A waveguide of width 3 with three bulges

x | 0 | 6 | 10 | 12 | 14 | 16 | 18 | 20 | 24 | 27
ceiling | 3 | 4 | 2 | 1 | −1 | −1 | −6 | −2 | −3 | −6
floor | 0 | −1 | −2 | −3 | −5 | −6 | −8 | −7 | −8 | −9

Two hard walls run straight between these heights, and level beyond them. Bound the eigenvalues λₙ of −∇² below the continuum.

Bounds are rounded outwards (lower ones down, upper ones up), and all levels with the potential V are rounded down. Gaps and percentages come from the printed numbers, and those over 300% keep two significant digits.

The continuum's edge is π²/9 = 1.096623. A cross-section of width w costs at least V = π²/w², so the lowest level of −f″ + Vf is a lower bound. Trial states f(x) times the local transverse ground state instead see W = V + (π²(a² + ab + b²)/3 + (a − b)²/4)/w², where a and b are the floor's and ceiling's slopes. So every level of −f″ + Wf is an upper bound (Born–Huang).

x | w | a, b | Ww²
0 to 6 | 3 to 5 | −1/6, 1/6 | 109π²/108 + 1/36 = 9.989
6 to 10 | 5 to 4 | −1/4, −1/2 | 55π²/48 + 1/64 = 11.32
10 to 12 | 4 | −1/2, −1/2 | 5π²/4 = 12.34
12 to 14 | 4 | −1, −1 | 2π² = 19.74
14 to 16 | 4 to 5 | −1/2, 0 | 13π²/12 + 1/16 = 10.75
16 to 18 | 5 to 2 | −1, −5/2 | 17π²/4 + 9/16 = 42.51
18 to 20 | 2 to 5 | 1/2, 2 | 11π²/4 + 9/16 = 27.70
20 to 24 | 5 | −1/4, −1/4 | 17π²/16 = 10.49
24 to 27 | 5 to 3 | −1/3, −1 | 40π²/27 + 1/9 = 14.73

At the energy edge − κ², the solution that decays on the left starts with f′/f = κ. By Sturm, a level lies lower exactly if f has a node or ends with f′/f < −κ. In unit steps, integrate with each step's least V at κ = 0.78, and with its largest W at κ = 0.68. The integration carries unrounded values.

to x | w there | least V | f′/f | largest W | f′/f
1 | 10/3 | 0.888 | 0.671 | 1.110 | 0.687
2 | 11/3 | 0.734 | 0.554 | 0.899 | 0.570
3 | 4 | 0.617 | 0.442 | 0.743 | 0.435
4 | 13/3 | 0.526 | 0.334 | 0.624 | 0.296
5 | 14/3 | 0.453 | 0.223 | 0.532 | 0.146
6 | 5 | 0.395 | 0.103 | 0.459 | −0.036
7 | 19/4 | 0.395 | 0.006 | 0.502 | −0.181
8 | 9/2 | 0.437 | −0.046 | 0.559 | −0.316
9 | 17/4 | 0.487 | −0.049 | 0.627 | −0.474
10 | 4 | 0.546 | 0.009 | 0.708 | −0.748
11 | 4 | 0.617 | 0.131 | 0.771 | −2.165
12 | 4 | 0.617 | 0.226 | 0.771 | node
13 | 4 | 0.617 | 0.287 | 1.234 | –
14 | 4 | 0.617 | 0.322 | 1.234 | –
15 | 9/2 | 0.487 | 0.243 | 0.672 | –
16 | 5 | 0.395 | 0.117 | 0.531 | –
17 | 7/2 | 0.395 | 0.018 | 3.470 | –
18 | 2 | 0.806 | 0.301 | 10.627 | –
19 | 7/2 | 0.806 | 0.463 | 6.926 | –
20 | 5 | 0.395 | 0.248 | 2.262 | –
21 | 5 | 0.395 | 0.120 | 0.419 | –
22 | 5 | 0.395 | 0.021 | 0.419 | –
23 | 5 | 0.395 | −0.073 | 0.419 | –
24 | 5 | 0.395 | −0.184 | 0.419 | –
25 | 13/3 | 0.395 | −0.346 | 0.785 | –
26 | 11/3 | 0.526 | −0.470 | 1.096 | –
27 | 3 | 0.734 | −0.428 | 1.637 | –

The first ends above −0.78 with no node, so no level is below 0.4882. The second has a node, so λ₁ ≤ 0.6343. These and finer steps give these levels, where with V only the first is a bound:

step | levels with V | with W
1 | 0.4917, 0.5171, 0.6071, 0.7390, 0.8067, 0.9490, 1.08745 | 0.6276, 0.6675, 0.8829, 1.0778
1/4 | 0.5205, 0.5360, 0.6539, 0.7931, 0.8583, 0.9896 | 0.5992, 0.6380, 0.8547, 1.0437
1/32 | 0.5282, 0.5421, 0.6658, 0.8086, 0.8775, 1.0025 | 0.5917, 0.6314, 0.8466, 1.0333

Cutting off a lead 1.5 widths down with a Robin wall of coefficient κ leaves a tail that costs at least its threshold minus κ². So λₙ is at least the smaller of that and the cut region's n-th level, which finite elements bound by Lehmann–Goerisch. The same functions, with tails that decay at the rate κ, give upper bounds. Binding is the edge minus the upper bound.

n | κ | lower | upper | binding/edge | gap/binding
1 | 0.7158 | 0.584097 | 0.584098 | 46.7% | 0.00020%
2 | 0.6971 | 0.610491 | 0.610492 | 44.3% | 0.00021%
3 | 0.5163 | 0.829993 | 0.829994 | 24.3% | 0.00038%
4 | 0.3201 | 0.994123 | 0.994127 | 9.35% | 0.0039%
5 | 0.2362 | 1.04079 | 1.04081 | 5.09% | 0.036%
6 | 0.1177 | 1.08275 | 1.08276 | 1.26% | 0.072%

Neumann cuts at x = 0 and 27 leave level 7 at or above 1.313, so exactly six levels lie below the edge. Of the binding energies of the first six, in steps of 1/32, V gives 111%, 114%, 162%, 281%, 390% and 680%, and W gives 99%, 96%, 94%, 62%, nothing and nothing.